Quantum bond vibrations in the cation of triphenylmethyl, C₁₉H₁₅⁺

In a Su–Schrieffer–Heeger model without Coulomb terms, 18 π electrons in all, each of spin ½, move on 19 carbon atoms, bonded along 1–2–3–4–5–6–7–8–9–10–11–12–13–8, 1–6, 7–14–15–16–17–18–19–14. The one-electron matrix h has −t on each of the 21 bonds, and each t is the coordinate of its own untruncated oscillator, with the potential (t − 1)²/κ and the quantum ω. In units of an unstrained bond's hopping, κ = 0.8 and ω = 0.1. Enclose the ground energy E, counted from the free oscillators' zero-point energy.

Bounds are rounded outwards (lower ones down, upper ones up), and both terms of a bond's energy are rounded so as to lower it. The tables' gaps come from the printed numbers.

At t = 1, det(x + h) = x(x − 1)⁵(x + 1)⁵(x − 2)²(x + 2)²(x⁴ − 8x² + 13). The occupied Hückel levels are −2.394, −2.000, −2.000, −1.506, −1.000, −1.000, −1.000, −1.000, −1.000, which give −25.800. A Lewis structure that doubles 2–3, 4–5, 6–7, 8–13, 9–10, 11–12, 14–19, 15–16, 17–18, at t = 1.8, gives E ≤ −9·2.8 = −25.2.

At any geometry the electrons' energy is at least −tr|X| − μ, with X = h − μ, and tr|X| ≤ tr(A + XA⁻¹X)/2 for every matrix A > 0. That is quadratic in the t's, so H lies above a set of softened harmonic oscillators. For μ = 0 and a diagonal A, each atom adds −A/2. A bond gains −ct², with c the mean of 1/A on its two atoms, and its ground energy is −c/(1 − κc) + (ω/2)(√(1 − κc) − 1).
A = 2.3, as in McClelland's bound, gives E ≥ −19·1.15 − 21(0.6667 + 0.0097) = −36.0544. Better, take A = 2.2 on the 15 atoms with two bonds and 2.6 on the four atoms with three bonds:
twelve bonds of type 2–2: c = 5/11, 1 − κc = 7/11, energy −0.7143 − 0.0102
six bonds of type 2–3: c = 60/143, 1 − κc = 95/143, energy −0.6316 − 0.0093
three bonds of type 3–3: c = 5/13, 1 − κc = 9/13, energy −0.5556 − 0.0084
So E ≥ −(15·2.2 + 4·2.6)/2 − 12·0.7245 − 6·0.6409 − 3·0.564 = −35.9314.

From above, relaxing the bonds to t = 1 + κp, with p the bond order, moves the levels to −3.46, −3.02, −3.02, −2.22, −1.56, −1.56, −1.56, −1.47, −1.47, at an elastic cost of 6.436. From the unrounded levels, that determinant gives E ≤ −32.233, and mixing in states with one phonon and one electron–hole pair gives E ≤ −32.308 (30 ms). The unrounded levels' HOMO–LUMO gap goes from 1.000 to 1.468. The tables give upper minus lower bound relative to the upper bound's gain over Hückel, here 6.508. The choice A = |X|, with μ at the Fermi level, makes the inequality exact at one geometry. At the relaxed one its diagonal is 1.98, 2.06, 2.01, 2.06, 1.98, 2.33, 2.14, 2.33, 1.98, 2.06, 2.01, 2.06, 1.98, 2.33, 1.98, 2.06, 2.01, 2.06, 1.98. The first two rows are worked above, and each later bound is a separate certificate with a full matrix A.
A | E ≥ | gap
a number | −36.0544 | 58%
by number of bonds | −35.9314 | 56%
|X| with every t ≈ 1.49 | −32.656 | 5.3%
|X| at the relaxed geometry | −32.579 | 4.2%
optimized (40 ms) | −32.552 | 3.7%

At the relaxed geometry the comparison potential touches the true one and is convex, so for classical nuclei that geometry is the global minimum (to 10⁻⁶ in energy). The optimized A leaves frequencies of 0.57 to 0.82 times ω. Against the determinant it loses 0.319, 2.1% of that in the potential's minimum and 97.9% in zero-point energy, while the phonon admixture gains 0.075. Uncertified:
bonds | Hückel p | relaxed t | mean t in the lower bound
1–2, 4–5, 9–10, 12–13, 15–16, 18–19 | 0.69 | 1.56 | 1.55
1–6, 5–6, 8–9, 8–13, 14–15, 14–19 | 0.58 | 1.46 | 1.46
2–3, 3–4, 10–11, 11–12, 16–17, 17–18 | 0.65 | 1.52 | 1.51
6–7, 7–8, 7–14 | 0.47 | 1.37 | 1.37

one change | range of relaxed t | E ≥, relaxed A | E ≥, optimized A | E ≤ | gap
ω = 0.03 | as above | −32.337 | −32.331 | −32.256 | 1.2%
ω = 0.3 | as above | −33.269 | −33.154 | −32.436 | 11%
ω = 0.5 | as above | −33.959 | −33.723 | −32.544 | 17%
ω = 1 | as above | −35.684 | −35.049 | −32.759 | 33%
κ = 0.1 | 1.05 to 1.07 | −26.657 | −26.653 | −26.617 | 4.4%
κ = 0.2 | 1.09 to 1.14 | −27.509 | −27.503 | −27.432 | 4.4%
κ = 0.3 | 1.14 to 1.21 | −28.359 | −28.349 | −28.247 | 4.2%
κ = 1.2 | 1.55 to 1.84 | −35.939 | −35.894 | −35.548 | 3.5%
κ = 1.5 | 1.68 to 2.05 | −38.470 | −38.397 | −37.976 | 3.5%